Casimir inequalities for the spin-½ Heisenberg chain of corner-sharing triangular bipyramids

Each cell n ∈ ℤ has spins aₙ, bₙ, cₙ and dₙ of length ½ (ħ = 1), and

H = Σₙ [4 (aₙ·bₙ + aₙ·cₙ + aₙ·dₙ + bₙ·aₙ₊₁ + cₙ·aₙ₊₁ + dₙ·aₙ₊₁) + bₙ·cₙ + bₙ·dₙ + cₙ·dₙ].

Bound the ground-state energy per cell, e, in exact rationals by adding angular momenta.

Bounds and percentage ranges are rounded outwards (lower ends down, upper ends up), but a fraction's decimal after ≈ is rounded to the nearest. The gap and percentages come from the printed bounds.

Averaged over n, let x = ⟨aₙ·bₙ + aₙ·cₙ + aₙ·dₙ + bₙ·aₙ₊₁ + cₙ·aₙ₊₁ + dₙ·aₙ₊₁⟩/6 and y = ⟨bₙ·cₙ + bₙ·dₙ + cₙ·dₙ⟩/3, so that e = 24x + 3y. A block here is two groups of spins, with one coupling inside each and one between them. The pairs in a group of total length A add up to [A(A + 1) − Σs(s + 1)]/2, and groups of lengths A ≥ B have a scalar product in [−B(A + 1), AB]. A block's lowest level, averaged over its images under the lattice's symmetries, is a linear inequality on the means, and a linear program combines these.

Single bonds give x ≥ −3/4 and y ≥ −3/4, so e ≥ −18 − 9/4 = −81/4 = −20.25.

Blocks of three spins:
- a₁·(b₁ + c₁) ≥ −½×(1 + 1), so x ≥ −1/2 (the last optimum had −3/4).
- (a₁ + b₁ + c₁)² ≥ 3/4 (spin ½ or more) puts its three pairs' sum at or above (3/4 − 3×3/4)/2, so 2x + y ≥ −3/4 (was −9/4).
Then e = 18x + 3(2x + y) ≥ −9 − 9/4 = −45/4 = −11.25. An optimal point is x = −1/2, y = 1/4.

Blocks of four spins:
- a₁·(b₁ + c₁ + d₁) ≥ −½×(3/2 + 1), so x ≥ −5/12 (was −1/2).
- With b₁ + c₁ + d₁ of length ½ or 3/2, 3 a₁·(b₁ + c₁ + d₁) + b₁·c₁ + b₁·d₁ + c₁·d₁ is at least −9/4 − 3/4 = −3 or −15/4 + 3/4 = −3, so 3x + y ≥ −1 (was −5/4).
Then e = 15x + 3(3x + y) ≥ −25/4 − 3 = −37/4 = −9.25. An optimal point is x = −5/12, y = 1/4.

Blocks of five spins:
- a₂·(b₁ + c₁ + d₁ + b₂) ≥ −½×(2 + 1), so x ≥ −3/8 (was −5/12).
- With b₁ + c₁ + d₁ of length ½ or 3/2, (a₁ + a₂)·(b₁ + c₁ + d₁) + b₁·c₁ + b₁·d₁ + c₁·d₁ is at least −1 − 3/4 = −7/4 or −5/2 + 3/4 = −7/4, so 2x + y ≥ −7/12.
Then e = 18x + 3(2x + y) ≥ −27/4 − 7/4 = −17/2 = −8.5. An optimal point is x = −3/8, y = 1/6.

Blocks of six spins:
- a₂·(b₁ + c₁ + d₁ + b₂ + c₂) ≥ −½×(5/2 + 1), so x ≥ −7/20 (was −3/8).
Then e = 18x + 3(2x + y) ≥ −63/10 − 7/4 = −161/20 = −8.05. An optimal point is x = −7/20, y = 7/60.

Bring in the uncoupled p = ⟨bₙ·cₙ₊₁ + bₙ·dₙ₊₁ + cₙ·bₙ₊₁ + cₙ·dₙ₊₁ + dₙ·bₙ₊₁ + dₙ·cₙ₊₁⟩/6 and q = ⟨bₙ·bₙ₊₁ + cₙ·cₙ₊₁ + dₙ·dₙ₊₁⟩/3, which must cancel in the end:
- With b₁ + c₁ + d₁ + b₂ + c₂ of length ½, 3/2 or 5/2, 5 a₂·(b₁ + c₁ + d₁ + b₂ + c₂) + b₁·c₁ + b₁·d₁ + b₁·b₂ + b₁·c₂ + c₁·d₁ + c₁·b₂ + c₁·c₂ + d₁·b₂ + d₁·c₂ + b₂·c₂ is at least −15/4 − 3/2 = −21/4, −25/4 + 0 = −25/4 or −35/4 + 5/2 = −25/4, so 25x + 4y + 4p + 2q ≥ −25/4.
- With b₁ + c₁ + d₁ of length ½ or 3/2, −3 b₂·(b₁ + c₁ + d₁) + b₁·c₁ + b₁·d₁ + c₁·d₁ is at least −3/4 − 3/4 = −3/2 or −9/4 + 3/4 = −3/2, so y − 2p − q ≥ −1/2.
Then e = (23/2)x + (1/2)(25x + 4y + 4p + 2q) + (y − 2p − q) ≥ −161/40 − 25/8 − 1/2 = −153/20 = −7.65. An optimal point is x = −7/20, y = 1/4, p = 1/4, q = 1/4.

All two-group blocks of up to six among seven consecutive spins (ordered a₁, b₁, c₁, d₁, a₂, …), with 7 unknowns, stay at −153/20. The uncoupled p and q were picked with hindsight, by trying subsets of the means in this program's certificate.

From above, take products of blocks in which two groups at full length are coupled to their least total spin. The projection theorem gives the moments, and a bond between blocks has their product. Periods of 1 and 2 cells were searched.
- Single spins, repeated every cell: point a₁ up and b₁, c₁, d₁ down. Then x = −1/4 and y = 1/4, so e ≤ −21/4 = −5.25.
- Pairs: nothing lower was found.
- Up to four spins, repeated every cell: couple c₁ + d₁ + b₂ (spin 3/2) with a₂ to total spin 1, pointing up, so that, for example, ⟨c₁·a₂⟩ = −5/12, ⟨cᶻ₁⟩ = 5/12 and ⟨aᶻ₂⟩ = −1/4. Then x = (−3×5/12 − 3×5/48)/6 = −25/96 and y = (2×25/144 + 1/4)/3 = 43/216, so e ≤ −407/72 ≈ −5.6528.

Numerically, locally translation-invariant density matrices on 11 spins certify e ≥ −7.170 (1 s for the best cluster tried), and a matrix-product state of bond dimension 32 certifies e ≤ −7.118 (0.5 s). The gap between the rational bounds −153/20 and −407/72 is 2.00, about 28% of |e| ≈ 7.118. By the numerical bounds, the rational lower bound's own error is 24 to 27% of that gap.

The matrix-product state has x = −0.32787, y = 0.25000, p = 0.23130 and q = 0.23130 (uncertified). Its excess over −153/20 is the sum of each inequality's slack times its multiplier:

inequality | slack | multiplier | product
x ≥ −7/20 | 0.02213 | 23/2 | 0.2545
25x + 4y + 4p + 2q ≥ −25/4 | 0.44105 | 1/2 | 0.2205
y − 2p − q ≥ −1/2 | 0.05610 | 1 | 0.0561

These products, from the rounded means, add up to 0.5311.

With coupling J on the y bonds, e = 24x + 3Jy. Keep to coupled pairs. Other blocks then matter too:
- (b₁ + c₁ + d₁)² ≥ 3/4 (spin ½ or more) puts its three pairs' sum at or above (3/4 − 3×3/4)/2, so y ≥ −1/4.

J | optimal x, y | e ≥
0 to 4 | −7/20, 7/60 | −42/5 + (7/20)J
4 to 16 | −1/6, −1/4 | −4 − (3/4)J